A particle in a polyiamond of 44 triangles

·· ·· ·· ·· ·· ·· ▲A ▼B ▲C ·· ·· ·· ··
·· ·· ·· ▲D ·· ·· ▼E ▲F ▼G ▲H ·· ·· ··
▲I ▼J ▲K ▼L ▲M ▼N ▲O ▼P ▲Q ▼R ▲S ·· ··
▼T ▲U ▼V ▲W ▼X ▲Y ▼Z ▲a ▼b ▲c ▼d ▲e ▼f
▲g ▼h ▲i ▼j ▲k ▼l ▲m ▼n ·· ▼o ·· ·· ··
·· ·· ▼p ▲q ▼r ·· ·· ·· ·· ·· ·· ·· ··

These equilateral triangles of side 1 are joined along their common edges. Bound the lowest eigenvalue λ₁ of the continuum −∇² with hard walls. Where is the particle?

Bounds are rounded outwards (lower ones down, upper ones up), and the tabulated levels μ are rounded down. Gaps come from the printed bounds.

The area is 11√3, so Faber–Krahn gives λ₁ ≥ 0.9535. Along the three lattice directions, chord lengths ℓ are at most (7, 6, 4) in Y; (6, 6, 4) in P; (7, 4, 4) in U, V, W, X and b. Each chord costs at least π²/ℓ², |∇ψ|² is 2/3 of the three squared derivatives' sum, and no triangle, listed or not, has a smaller Σ1/ℓ² than the first, so λ₁ ≥ (2π²/3)(1/49 + 1/36 + 1/16) ≥ 0.7282.

Crouzeix–Raviart functions are linear on each triangle and match only at edge midpoints. Their lowest level μ obeys μu = 16u − 4s, where s sums u over the other edges of an edge's two triangles. By Collatz–Wielandt, the largest s/u for any positive u on the 54 inner edges bounds μ from below:

edge | u | s | s/u ≤
AB | 4 | 8 + 6 = 14 | 3.500
AE | 8 | 4 + 24 = 28 | 3.500
BC | 6 | 4 + 16 = 20 | 3.334
CG | 16 | 6 + 30 + 20 = 56 | 3.500
DL | 33 | 55 + 63 = 118 | 3.576
EF | 24 | 8 + 30 + 50 = 88 | 3.667
FG | 30 | 16 + 24 + 50 + 20 = 110 | 3.667
FP | 50 | 24 + 30 + 67 + 61 = 182 | 3.640
GH | 20 | 16 + 30 + 26 = 72 | 3.600
HR | 26 | 20 + 47 + 25 = 92 | 3.539
IJ | 15 | 14 + 38 = 52 | 3.467
IT | 14 | 15 + 35 = 50 | 3.572
JK | 38 | 15 + 55 + 67 = 137 | 3.606
KL | 55 | 33 + 38 + 67 + 63 = 201 | 3.655
KV | 67 | 38 + 55 + 65 + 87 = 245 | 3.657
LM | 63 | 33 + 55 + 56 + 86 = 230 | 3.651
MN | 56 | 63 + 86 + 55 = 204 | 3.643
MX | 86 | 63 + 56 + 98 + 98 = 315 | 3.663
NO | 55 | 56 + 67 + 79 = 202 | 3.673
OP | 67 | 50 + 55 + 79 + 61 = 245 | 3.657
OZ | 79 | 55 + 67 + 92 + 76 = 290 | 3.671
PQ | 61 | 50 + 67 + 47 + 59 = 223 | 3.656
QR | 47 | 26 + 61 + 59 + 25 = 171 | 3.639
Qb | 59 | 61 + 47 + 62 + 46 = 216 | 3.662
RS | 25 | 26 + 47 + 18 = 91 | 3.640
Sd | 18 | 25 + 27 + 14 = 66 | 3.667
TU | 35 | 14 + 65 + 48 = 127 | 3.629
UV | 65 | 67 + 35 + 48 + 87 = 237 | 3.647
Uh | 48 | 35 + 65 + 27 + 49 = 176 | 3.667
VW | 87 | 67 + 65 + 98 + 89 = 319 | 3.667
WX | 98 | 86 + 87 + 89 + 98 = 360 | 3.674
Wj | 89 | 87 + 98 + 68 + 73 = 326 | 3.663
XY | 98 | 86 + 98 + 92 + 84 = 360 | 3.674
YZ | 92 | 79 + 98 + 84 + 76 = 337 | 3.664
Yl | 84 | 98 + 92 + 68 + 49 = 307 | 3.655
Za | 76 | 79 + 92 + 62 + 45 = 278 | 3.658
ab | 62 | 59 + 76 + 45 + 46 = 226 | 3.646
an | 45 | 76 + 62 + 26 = 164 | 3.645
bc | 46 | 59 + 62 + 27 + 20 = 168 | 3.653
cd | 27 | 18 + 46 + 20 + 14 = 98 | 3.630
co | 20 | 46 + 27 = 73 | 3.650
de | 14 | 18 + 27 + 4 = 49 | 3.500
ef | 4 | 14 | 3.500
gh | 27 | 48 + 49 = 97 | 3.593
hi | 49 | 48 + 27 + 68 + 36 = 179 | 3.654
ij | 68 | 89 + 49 + 36 + 73 = 247 | 3.633
ip | 36 | 49 + 68 + 15 = 132 | 3.667
jk | 73 | 89 + 68 + 68 + 43 = 268 | 3.672
kl | 68 | 84 + 73 + 43 + 49 = 249 | 3.662
kr | 43 | 73 + 68 + 16 = 157 | 3.652
lm | 49 | 84 + 68 + 26 = 178 | 3.633
mn | 26 | 45 + 49 = 94 | 3.616
pq | 15 | 36 + 16 = 52 | 3.467
qr | 16 | 43 + 15 = 58 | 3.625

So μ ≥ 16 − 4×180/49 = 64/49, from WX and XY. Liu's bound 1/λ₁ ≤ 1/μ + (0.1893h)² allows for what such functions miss on triangles of side h. With h = 1 it gives λ₁ ≥ 1.247. From above, take a continuous piecewise linear ψ with these values on the lattice with h = 1/2, where dots lie on the wall:

                             ·   ·   ·
                           ·   1   1   ·
                 ·       ·   1   2   2   ·
               ·   ·       ·   2   3   2   ·
     ·   ·   ·   4   ·   ·   ·   5   5   3   ·
   ·   3   6   9  10  10   9   9   8   6   3   ·
 ·   3   8  13  16  17  16  14  11   8   5   2   ·   ·   ·
   ·   6  13  18  20  20  17  13   8   5   3   1   0   ·
     ·   8  15  18  19  17  13   7   ·   1   ·   ·   ·
   ·   3   9  13  15  12   9   5   ·   ·   ·
 ·   ·   ·   6   9   7   ·   ·   ·       ·
           ·   4   4   ·
             ·   ·   ·

With Σψ² = 6453 and Σψψ′ = 17367 over neighbouring pairs, λ₁ ≤ 32(19359 − 17367)/(19359 + 17367) ≤ 1.736. On finer meshes, the same two methods give:

h | edges | μ | lower | upper | gap/upper | time
1/2 | 240 | 1.519 | 1.498 | 1.724 | 13% | 10 ms
1/4 | 1008 | 1.573 | 1.567 | 1.646 | 4.8% | 20 ms
1/8 | 4128 | 1.593 | 1.591 | 1.620 | 1.8% | 70 ms
1/16 | 16704 | 1.601 | 1.600 | 1.612 | 0.74% | 0.9 s (also bounding λ₂ to λ₅)

Given λ₂ ≥ 2.51 from the last mesh, Lehmann–Goerisch with 4105 quartic functions narrows this to 1.605806 ≤ λ₁ ≤ 1.605866.

From the largest down, the probabilities in the best trial state, and in brackets those of the Crouzeix–Raviart eigenvector at h = 1 (both uncertified), are X 10.6% (9.1%), W 10.1% (8.6%), Y 9.5% (8.6%), j 7.2% (6.0%), Z 6.9% (6.8%), V 6.2% (5.4%), l 5.1% (4.7%), M 5.1% (4.9%), k 4.2% (4.0%), O 4.1% (4.5%), a 3.3% (3.8%), K 3.0% (2.9%) and the other 32 together 24.7% (30.7%).